Temple's bound with a proved gap for an 11-site piece of the triangular lattice in the Hubbard model

The sites, with one orbital each, lie on a triangular grid:

     1   2   3       4
   5       6   7   8
 9  10          11

The 14 nearest-neighbour bonds are 1–2–3, 6–7–8, 9–10, 1–5, 2–6, 3–6, 3–7, 4–8, 5–9, 5–10, 7–11 and 8–11. The Hamiltonian is H = −t Σ hᵢⱼ + Σ εᵢnᵢ + U Σ nᵢ↑nᵢ↓, where hᵢⱼ = Σσ (c†ᵢσ cⱼσ + h.c.) hops along a bond. Here t = −1 and U = 2, so energies are in units of |t|. The site energy εᵢ is 3 on site 1, and 0 elsewhere.

With four electrons and total spin 0, this finite lattice model has 1,210 multiplets, with energies E₀ ≤ E₁ ≤ …. We bound E₀ from both sides, using only products of the Hamiltonian with vectors.

Bounds are rounded outwards: lower ones (including Temple's ρ) down, and upper ones (the mean energies) up. Differences and percentages come from the printed numbers.

Temple's inequality says that a state with mean energy m and variance σ² gives E₀ ≥ m − σ²/(ρ − m), provided that m < ρ ≤ E₁. It follows from ⟨(H − E₀)(H − ρ)⟩ ≥ 0. A Ritz value for E₁ is an upper bound, so it can't serve as ρ. But the repulsion is positive, so no level Eⱼ falls as U grows, and at U = 0 all are known. The one-electron levels are −1.9277, −1.4032, −1.1876, −1 (twice), −0.6520, 0.2548, 1.5538, 1.8653, 2.7913 and 3.7053. Listing their occupations from the lowest up, the free singlets begin:

level | occupations | energy
E₀ | 22 | −6.6618
E₁ | 211 | −6.4462
E₂–E₃ | 2101, 21001 | −6.2586
E₄ | 202 | −6.2306
E₅–E₆ | 2011, 20101 | −6.0430
E₇ | 121 | −5.9217
E₈ | 210001 | −5.9106
E₉–E₁₁ | 20011, 2002, 20002 | −5.8554
E₁₂–E₁₃ | 1201, 12001 | −5.7341
E₁₄ | 112 | −5.7061
E₁₅ | 201001 | −5.6950
E₁₆–E₁₉ | 1111, 11101 | −5.5185

The free E₁ gives ρ = −6.447, but at U = 2 the best trial state has m = −6.0210517, which is above it. So start from E₁₆ ≥ −5.519 and raise U in steps, with the start and the steps planned from the numerical low spectrum up to the final U. Eⱼ ≥ x means that at most j levels lie below x, so finding i of them in a window under x leaves at most j − i below the window, there and at all larger U. Residuals verify each value to 10⁻⁴ (0.06 s in all, without the planning).

U | known | eigenvalues found below that | conclusion
0.3 | E₁₆ ≥ −5.519 | −5.5384, −5.5487, −5.5553, −5.5709, −5.6304, −5.6481, −5.7329, −5.7561, −5.79693 | E₇ ≥ −5.798
0.5 | E₇ ≥ −5.798 | −5.8199 | E₆ ≥ −5.820
0.65 | E₆ ≥ −5.820 | −5.8269, −5.85592 | E₄ ≥ −5.857
1.15 | E₄ ≥ −5.857 | −5.8655 | E₃ ≥ −5.866
1.45 | E₃ ≥ −5.866 | −5.8758 | E₂ ≥ −5.876
1.9 | E₂ ≥ −5.876 | −5.8853 | E₁ ≥ −5.886

So ρ = −5.886 is valid at U = 2, whereas such a chain from E₉ or E₁₂ is estimated to end near −6.00. The trial states are Lanczos vectors grown from the free ground singlet, which has Σ⟨nᵢ↑nᵢ↓⟩ = 0.0003 + 0.051 + 2×0.019 + 0.061 + 0.001 + 0.150 + 0.289 + 2×0.00002 + 0.074 ≈ 0.664, and so m ≈ −6.6618 + 2×0.664. The tridiagonal matrix begins with −5.33, 0.04, 1.41, 3.40, 3.65 on its diagonal and 1.26, 2.93, 3.89, 4.77 beside it. Lehmann's bound is Temple's for the vector of the same Krylov space that makes it highest. Widths are shares of the 0.688 that m gains in all.

Lanczos steps | m ≥ E₀ | σ² | ρ − m | Temple | width | Lehmann | width
0 | −5.333 | 1.58 | −0.553 | no bound | – | no bound | –
1 | −5.613 | 0.405 | −0.273 | no bound | – | no bound | –
2 | −5.684 | 0.184 | −0.202 | no bound | – | no bound | –
3 | −5.712 | 0.0961 | −0.174 | no bound | – | no bound | –
4 | −5.728 | 0.0650 | −0.158 | no bound | – | no bound | –
6 | −5.773 | 0.228 | −0.113 | no bound | – | no bound | –
8 | −5.9126 | 0.341 | 0.0266 | −18.8 | 1873% | −16.1 | 1481%
10 | −5.980 | 0.0878 | 0.094 | −6.92 | 137% | −6.47 | 71%
12 | −6.005 | 0.0469 | 0.119 | −6.40 | 57% | −6.15 | 21%
15 | −6.0197 | 0.00502 | 0.1337 | −6.058 | 5.6% | −6.040 | 3.0%
20 | −6.02101 | 0.000153 | 0.13501 | −6.0222 | 0.17% | −6.02152 | 0.074%
25 | −6.0210517 | 0.0000031 | 0.1350517 | −6.021075 | 0.0034% | −6.021064 | 0.0018%

Taking E₀ ≈ −6.0210517, after 15 steps the upper bound is off by 0.0014 and Temple's by 0.037. The inequality allows the admixed states to sit at ρ, 0.135 above E₀, while their typical excitation energy σ²/(m − E₀) is 0.00502/0.0014 ≈ 3.6. The numerical E₁ ≈ −5.874 in place of ρ would narrow Temple's last bracket by a factor of 1.09. Temple's last bound is −6.021075, and Lehmann's best gives −6.021064 ≤ E₀ ≤ −6.0210517. This singlet is nondegenerate, with the next at least 0.1350517 higher.